Sturmian bounds for H₄³⁺ as a piece of the face-centred cubic lattice

Nuclei 1–4, each of charge 1, are fixed at (0,1,1), (1,0,1), (1,1,0) and (1,1,2), in units of 4/√2. An electron in ℝ³, at distances r₁, …, r₄ from them, has H = −½Δ − 1/r₁ − 1/r₂ − 1/r₃ − 1/r₄ in atomic units. We enclose its ground energy E.

Bounds are rounded outwards (lower ones down, upper ones up), and the ratios Mv/v up for E's lower bound and down for its upper one. Gaps and percentages of −E come from the printed bounds.

The point group C₂v makes the sites within {1,2} and {3,4} equivalent. The table gives the distances Rᵢⱼ, the potential of the other charges Zⱼ, and ⟨H⟩ (rounded up) in each nucleus's own 1s orbital. Distances, overlaps and matrices are shown rounded, but used unrounded.
site | to 1 | to 2 | to 3 | to 4 | Σ Zⱼ/Rᵢⱼ | 1s energy
1 | 0 | 4 | 4 | 4 | 0.750 | −1.24
3 | 4 | 4 | 0 | 5.66 | 0.677 | −1.17
Site 1 gives E ≤ −1.24, and merging all 4 units of charge gives E ≥ −8.

In the inner product of −½Δ + k²/2, k/rᵢ = Σₙ Pᵢₙ/n, where Pᵢₙ projects on the n² Sturmians of shell n about site i (hydrogen orbitals, all with exponent k). So H ≥ −k²/2 exactly when K = Σ ZᵢPᵢₙ/n is at most k (Birman–Schwinger). Past shell N, replacing 1/n by 1/(N+1) raises K and gives a lower bound on E, while replacing it by 0 gives an upper bound. As Σₙ Pᵢₙ = 1, either leaves a finite matrix.

For N = 1, K ≤ 2 + ½Σ ZᵢPᵢ₁, and that sum's nonzero eigenvalues are those of Mᵢⱼ = S(Rᵢⱼ)Zⱼ, with the overlap S(R) = (1+kR)e^(−kR). For a positive v, the top one lies between the least and greatest (Mv)ᵢ/vᵢ (Collatz–Wielandt). At k = 2.55, S(4) = 0.00042 and the rest are under 0.0005. With v = 1 the greatest ratio is 1.002. So K ≤ 2 + 1.002/2 ≤ 2.55, and E ≥ −3.25125.
For the upper bound, K ≥ Σ ZᵢPᵢ₁. At k = 1.13, S(4) = 0.060 and S(5.66) = 0.012. Here are M, with its columns summed over equivalent sites, and a v:
M | 1,2 | 3,4 | v | Mv/v
1 | 1.060 | 0.120 | 1 | 1.180
3 | 0.120 | 1.012 | 1 | 1.132
So K reaches 1.132 ≥ 1.13, and E ≤ −0.63845.

More shells, with k tuned, give these bounds in interval arithmetic. Only functions invariant under C₂v are needed, as the ground state is positive.
N | functions | tail 4/(N+1) | lower | upper | gap/(−E) | time
1 | 2 | 2 | −3.13 | −0.66 | 182% | 20 ms
2 | 8 | 4/3 | −2.02 | −0.83 | 88% | 10 ms
3 | 20 | 1 | −1.59 | −1.09 | 37% | 20 ms
4 | 40 | 4/5 | −1.44 | −1.25 | 14% | 20 ms
6 | 112 | 4/7 | −1.381 | −1.329 | 3.8% | 50 ms
8 | 240 | 4/9 | −1.369 | −1.345 | 1.8% | 0.1 s
12 | 728 | 4/13 | −1.3621 | −1.3546 | 0.55% | 0.8 s
16 | 1632 | 4/17 | −1.3604 | −1.3568 | 0.27% | 4.7 s
17 | 1938 | 2/9 | −1.3602 | −1.3571 | 0.23% | 7.6 s
From N = 8 to 17 the gap falls like N^−2.7. The upper bound passes site 1's −1.24 by N = 4. An uncertified Ritz calculation in 208 Gaussians gives −1.3590.

A cut only misprices the weight beyond it. Here, uncertified, are the N = 17 trial state's weights ⟨Pᵢₙ⟩ in percent, the Gaussians' ⟨1/rᵢ⟩ = −∂E/∂Zᵢ, and the same derivative of the N = 2 lower bound.
site | n=1 | 2 | 3 | 4 | 5 | 6 | n>6 | ⟨1/rᵢ⟩ | at N=2
1 | 27.2 | 18.2 | 19.8 | 17.9 | 7.3 | 2.6 | 7.0 | 0.524 | 1.06
3 | 8.4 | 9.7 | 19.8 | 28.7 | 17.9 | 3.9 | 11.6 | 0.339 | 0.905
So ⟨−½Δ⟩ ≈ −1.359 + 2×0.524 + 2×0.339 ≈ 0.37. Cutting only some sites from 12 shells to 2 drops the lower bound from −1.363 to −1.676 for {3,4} (23% of −E) and −1.596 for {1,2} (17%).

Changing the charge of {1,2}, at N = 12:
charge | E
0.25 | [−0.8304, −0.8205]
0.5 | [−0.9741, −0.9651]
0.75 | [−1.1400, −1.1331]
1 | [−1.3621, −1.3546]
1.25 | [−1.671, −1.651]
1.5 | [−2.061, −2.018]
E is concave in it, with slope −2⟨1/r₁⟩. So the chords from 1 to 0.75 and 1.25 prove 0.42 ≤ ⟨1/r₁⟩ ≤ 0.633.